A sum of squares for the transverse-field Ising model on a graph of six sites and ten bonds

Each site has a spin ½ with Pauli matrices X, Y, Z, and a string is a product of these. Enclose the lowest eigenvalue E₀ of
  (a) H = −3Z₁Z₂ − 3Z₁Z₃ − 3Z₂Z₃ + Z₂Z₄ + Z₂Z₅ + Z₃Z₄ + Z₃Z₅ − 3Z₄Z₅ − 3Z₄Z₆ − 3Z₅Z₆ − 5X₁ − 2X₂ − 2X₃ − 2X₄ − 2X₅ − 5X₆
  (b) H = 2Z₁Z₂ + 2Z₁Z₃ + 3Z₂Z₃ + 2Z₂Z₄ + 2Z₂Z₅ + 2Z₃Z₄ + 2Z₃Z₅ + 3Z₄Z₅ + 2Z₄Z₆ + 2Z₅Z₆ − X₁ − 2X₂ − 2X₃ − 2X₄ − 2X₅ − X₆

Bounds are rounded outwards (lower ones down, upper ones up). Unless stated otherwise, percentages come from the rounded numbers as printed.

(a) Giving each term its own lowest eigenvalue, E₀ ≥ −40. The aim is to write the energy as a constant plus squares A†A, whose means cannot be negative. H is unchanged by the site permutations (1 6)(2 4 3 5) and (2 3). Average the ground state over the group that these generate, and write ≃ between operators that then have equal means. Then H ≃ −12Z₁Z₂ − 6Z₂Z₃ + 4Z₂Z₄ − 10X₁ − 8X₂. In A†A, two strings with real coefficients leave a cross term only if they commute, and a relative factor i reverses that. Take
  A₁ = 2 − Z₂Z₃ + Z₂Z₅ − X₂
    A₁² = 7 − 4Z₂Z₃ + 4Z₂Z₅ − 4X₂ − 2Z₃Z₅ ≃ 7 − 4Z₂Z₃ + 2Z₂Z₄ − 4X₂
  A₂ = 8 − 4Z₄Z₆ − 2Z₅Z₆ − 5X₆
    A₂² = 109 − 64Z₄Z₆ − 32Z₅Z₆ − 80X₆ + 16Z₄Z₅ ≃ 109 − 96Z₁Z₂ − 80X₁ + 16Z₂Z₃
Let W = 16A₁² + A₂², and compare it with the energy term by term:
operator | coefficient in W | in 8H
Z₁Z₂ | −96 | −96
Z₂Z₃ | 16·(−4) + 16 = −48 | −48
Z₂Z₄ | 16·2 = 32 | 32
X₁ | −80 | −80
X₂ | 16·(−4) = −64 | −64
1 | 16·7 + 109 = 221 | 0
So 8H ≃ W − 221. As ⟨W⟩ ≥ 0, E₀ ≥ −221/8 = −27.625.

For an upper bound, take these blocks side by side (unnormalized, with Z = 1 on ↑):
  3|↑⟩ + |↓⟩ on site 1, with ⟨X₁⟩ = 3/5, ⟨Z₁⟩ = 4/5
  7|↑↑⟩ + |↑↓⟩ + |↓↑⟩ on sites 2 and 3, with ⟨X₂⟩ = ⟨X₃⟩ = 14/51, ⟨Z₂⟩ = ⟨Z₃⟩ = 49/51, ⟨Z₂Z₃⟩ = 47/51
  |↑⟩ + 6|↓⟩ on site 4, with ⟨X₄⟩ = 12/37, ⟨Z₄⟩ = −35/37
  |↑↑⟩ + |↑↓⟩ + 3|↓↑⟩ + 7|↓↓⟩ on sites 5 and 6, with ⟨X₅⟩ = 1/3, ⟨Z₅⟩ = −14/15, ⟨X₆⟩ = 11/15, ⟨Z₆⟩ = −2/3, ⟨Z₅Z₆⟩ = 2/3
A term's mean is the product of its parts' means in the blocks. This gives ⟨H⟩ = −3·(4/5)·(49/51) − 3·(4/5)·(49/51) − 3·(47/51) + (49/51)·(−35/37) + (49/51)·(−14/15) + (49/51)·(−35/37) + (49/51)·(−14/15) − 3·(−35/37)·(−14/15) − 3·(−35/37)·(−2/3) − 3·(2/3) − 5·(3/5) − 2·(14/51) − 2·(14/51) − 2·(12/37) − 2·(1/3) − 5·(11/15) ≤ −26.6081.

Hence −27.625 ≤ E₀ ≤ −26.6081, a gap of 3.8% of the trial energy's depth below the spectrum's mean (at 0). Numerically (uncertified) E₀ ≈ −26.8724, so the lower bound has 74% of the slack. Of the unrounded lower bound's slack in the ground state, in shares rounded to add up, the squares in turn hold 82%, 18%.

(b) Term by term, E₀ ≥ −32. Average as before. Then H ≃ 8Z₁Z₂ + 6Z₂Z₃ + 8Z₂Z₄ − 2X₁ − 8X₂. Take
  A₁ = 5 + 2Z₄Z₅ + Z₄Z₆ + 4Z₅Z₆ − 2X₅ − 2iZ₅Y₆
    A₁†A₁ = 54 + 28Z₄Z₅ + 26Z₄Z₆ + 44Z₅Z₆ − 20X₅ − 4Z₄X₅Z₆ − 4Z₄Z₅X₆ − 16X₆ + 8Y₅Y₆ ≃ 54 + 28Z₂Z₃ + 70Z₁Z₂ − 20X₂ − 4Z₁Z₂X₃ − 4X₁Z₂Z₃ − 16X₁ + 8Y₁Y₂
  A₂ = 4 + Z₂Z₃ + 2Z₃Z₄ + 2Z₃Z₅ − 3X₃ + iZ₁Y₂ + iY₁Z₃
    A₂†A₂ = 36 + 8Z₂Z₃ + 16Z₃Z₄ + 16Z₃Z₅ − 24X₃ + 4Z₂Z₄ + 4Z₂Z₅ + 2Z₁X₂Z₃ + 8Z₄Z₅ − 6Y₁Y₃ ≃ 36 + 16Z₂Z₃ + 40Z₂Z₄ − 24X₂ + 2Z₁Z₂X₃ − 6Y₁Y₂
  A₃ = 2 + 2Z₅Z₆ − X₆ − 2iY₅Z₆ + iZ₄Y₆
    A₃†A₃ = 14 + 8Z₅Z₆ − 4X₆ − 8X₅ + 4Z₄Z₅X₆ + 4Y₅Y₆ + 2Z₄Z₆ ≃ 14 + 10Z₁Z₂ − 4X₁ − 8X₂ + 4X₁Z₂Z₃ + 4Y₁Y₂
Let W = A₁†A₁ + 2A₂†A₂ + A₃†A₃:
operator | in W | in 10H
Z₁Z₂ | 70 + 10 = 80 | 80
Z₂Z₃ | 28 + 2·16 = 60 | 60
Z₂Z₄ | 2·40 = 80 | 80
X₁ | −16 − 4 = −20 | −20
X₂ | −20 + 2·(−24) − 8 = −76 | −80
Z₁Z₂X₃ | −4 + 2·2 = 0 | 0
X₁Z₂Z₃ | −4 + 4 = 0 | 0
Y₁Y₂ | 8 + 2·(−6) + 4 = 0 | 0
1 | 54 + 2·36 + 14 = 140 | 0
So 10H ≃ W − 140 − 4X₂. As ⟨W⟩ ≥ 0 and no string's mean exceeds 1 in size, E₀ ≥ (−140 − 4)/10 = −72/5 = −14.4.

For an upper bound, take these blocks side by side:
  |↑↑↑⟩ + 3|↑↑↓⟩ + 3|↑↓↑⟩ + 7|↑↓↓⟩ + |↓↑↓⟩ + |↓↓↑⟩ + |↓↓↓⟩ on sites 1, 2 and 3, with ⟨X₁⟩ = 26/71, ⟨X₂⟩ = ⟨X₃⟩ = 50/71, ⟨Z₂⟩ = ⟨Z₃⟩ = −49/71, ⟨Z₁Z₂⟩ = ⟨Z₁Z₃⟩ = −47/71, ⟨Z₂Z₃⟩ = 31/71
  |↑↑↑⟩ + 7|↑↑↓⟩ + |↑↓↑⟩ + 3|↑↓↓⟩ + |↓↑↑⟩ + 3|↓↑↓⟩ + |↓↓↓⟩ on sites 4, 5 and 6, with ⟨X₄⟩ = ⟨X₅⟩ = 50/71, ⟨Z₄⟩ = ⟨Z₅⟩ = 49/71, ⟨X₆⟩ = 26/71, ⟨Z₄Z₅⟩ = 31/71, ⟨Z₄Z₆⟩ = ⟨Z₅Z₆⟩ = −47/71
This gives ⟨H⟩ = 2·(−47/71) + 2·(−47/71) + 3·(31/71) + 2·(−49/71)·(49/71) + 2·(−49/71)·(49/71) + 2·(−49/71)·(49/71) + 2·(−49/71)·(49/71) + 3·(31/71) + 2·(−47/71) + 2·(−47/71) − 26/71 − 2·(50/71) − 2·(50/71) − 2·(50/71) − 2·(50/71) − 26/71 ≤ −12.8526.

Hence −14.4 ≤ E₀ ≤ −12.8526, a gap of 12% of the trial energy's depth below the spectrum's mean (at 0). Numerically E₀ ≈ −13.6416, so the upper bound has 51% of the slack. The squares hold 27%, 49%, 12%, and the leftover terms 12%.